Lower bounds from smaller clusters, for charges (−2, +5, −1, −1, −1) of masses (10, 5, 2, 1, 1)

Five point charges move in continuous three-dimensional space, with H = Σ pᵢ²/2mᵢ + Σᵢ<ⱼ qᵢqⱼ/rᵢⱼ and ħ = 1. Particles 1 to 5 have charges −2, +5, −1, −1, −1 and masses 10, 5, 2, 1, 1. E is the bottom of the spectrum, at zero total momentum, with identical particles symmetric in space. Labels such as 12 name groups of particles. Bound E by splitting H.

Bounds are rounded outwards (lower ones down, upper ones up). Gaps, and percentages of them, come from the printed numbers.

If H is split into pieces, E is at least the sum of their ground energies. An attraction −g/r with kinetic energy νk²/2, where the momentum k is conjugate to the separation, has the ground energy −g²/(2ν). An isolated pair has ν = 1/mᵢ + 1/mⱼ:
attracting pairs | g | ν | energy alone
12 | 10 | 0.3 | −500/3
23 | 5 | 0.7 | −125/7
24, 25 | 5 | 1.2 | −10.42

Drop the repulsions (13, 14, 15, 34, 35, 45) and divide each particle's kinetic energy equally among its attractions. Rounded down, the pairs get ν₁₂ = 0.15; ν₂₃ = 0.55; ν₂₄ = ν₂₅ = 1.05, so E ≥ −½[100/0.15 + 25/0.55 + 2 × 25/1.05] ≥ −379.88. Better, particle 2 gives all to 12. Then ν₁₂ = 0.3; ν₂₃ = 0.5; ν₂₄ = ν₂₅ = 1, and E ≥ −½[100/0.3 + 25/0.5 + 2 × 25/1] ≥ −216.67.

At zero total momentum p₁ can be eliminated, and any combination Σcₙpₙ with cⱼ − cᵢ = 1 (and c₁ = 0) is conjugate to the separation of i and j. A semidefinite program picks
k₁₂ = p₂ + 0.408p₃ + 0.382p₄ + 0.382p₅, ν₁₂ = 0.298
k₂₃ = −0.038p₂ + 0.962p₃ + 0.06p₄ + 0.06p₅, ν₂₃ = 0.592
k₂₄ = −0.012p₂ + 0.018p₃ + 0.988p₄ + 0.025p₅, ν₂₄ = 1.077
k₂₅ = −0.012p₂ + 0.018p₃ + 0.025p₄ + 0.988p₅, ν₂₅ = 1.077
To three decimals, Σνk² is 0.299p₂² + 0.598p₃² + 1.098p₄² + 1.098p₅² + 0.199p₂·p₃ + 0.199p₂·p₄ + 0.199p₂·p₅ + 0.201p₃·p₄ + 0.201p₃·p₅ + 0.198p₄·p₅, and twice the kinetic energy is 0.3p₂² + 0.6p₃² + 1.1p₄² + 1.1p₅² + 0.2p₂·p₃ + 0.2p₂·p₄ + 0.2p₂·p₅ + 0.2p₃·p₄ + 0.2p₃·p₅ + 0.2p₄·p₅. Unrounded, the latter minus the former is positive semidefinite. So E ≥ −½[100/0.298 + 25/0.592 + 2 × 25/1.077] ≥ −212.12.

A triple can also keep part of a repulsion. Each takes a positive part of the kinetic form, which fixes its three ν (rounded here, with their shares of the isolated values; the rest of each is spent in triples that lack that pair). Its energy is at least inf (hφ)/φ for its Hamiltonian h and any φ > 0 (Barta). Here log φ is a polynomial of 255 terms in compactified distances, and Bernstein expansions verify the infimum. With optimized shares:
123: potential −7.6/r₁₂ − 2.75/r₂₃ + 2/r₁₃, with ν₁₂ = 0.2279 (76%), ν₂₃ = 0.2616 (37%), ν₁₃ = 0.1816 (30%). Its pair 12 alone would have −126.7, and the triple is above −128.760.
124 (and likewise 125): potential −1.2/r₁₂ − 2.3/r₂₄ + 2/r₁₄, with ν₁₂ = 0.03598 (12%), ν₂₄ = 0.19861 (17%), ν₁₄ = 0.16084 (15%). Its pair 12 alone would have −20.01, and the triple is above −20.373.
234 (and likewise 235): potential −1.125/r₂₃ − 1.55/r₂₄ + 1/r₃₄, with ν₂₃ = 0.2078 (30%), ν₂₄ = 0.4729 (39%), ν₃₄ = 0.5372 (36%). Its pair 23 alone would have −3.045, and the triple is above −3.557.
245: potential −1.15/r₂₄ − 1.15/r₂₅ + 1/r₄₅, with ν₂₄ = 0.4313 (36%), ν₂₅ = 0.4313 (36%), ν₄₅ = 0.6813 (34%). Its pair 24 alone would have −1.533, and the triple is above −1.743.
So E ≥ −128.760 − 2 × 20.373 − 2 × 3.557 − 1.743 ≥ −178.37.

From above, 300 correlated Gaussians give E ≤ −177.68, in ball arithmetic. Relative to that energy:
pieces | E ≥ | gap | seconds
pairs, equal shares | −379.88 | 114% | –
pairs, tuned shares | −216.67 | 22% | –
pairs, mixed momenta | −212.12 | 19% | 0.02
triples | −178.37 | 0.39% | 65
Thus −178.37 ≤ E ≤ −177.68, from the row for triples. Triples close 98% of the gap that pairs leave.

The rest is uncertified. The triples' own trial energies add up to −177.91, so up to about 67% of their gap comes from bounding them, and the rest from the splitting. With the repulsions dropped, the best triples would give about −211. In the Gaussian state the repulsion is 9.72 (13), 7.48 (14, 15), 3.10 (34, 35) and 1.04 (45), or 62% of the pairs' gap of 34.44. Each triple's mean in that state exceeds its bound. The last column is the loss, relative to |E|, of the best splitting without that triple and its copies.
triple | mean | excess, over all copies | loss without it
123 | −128.477 | 0.283 | 7.4%
124 (×2) | −20.268 | 0.210 | 6.6%
234 (×2) | −3.489 | 0.136 | 2.0%
245 | −1.692 | 0.051 | 0.65%

The relaxations' optimal ⟨1/r⟩, beside the Gaussian state's:
pairs | coupling | pairs' optimum | triples' optimum | Gaussians
12 | −10 | 33.6 | 33 | 33.3
13 | +2 | dropped | 4.8 | 4.86
14, 15 | +2 | dropped | 1.9 | 1.87
23 | −5 | 8.45 | 4.9 | 4.93
24, 25 | −5 | 4.64 | 1.9 | 1.87
34, 35 | +1 | dropped | 1.5 | 1.55
45 | +1 | dropped | 0.98 | 1.04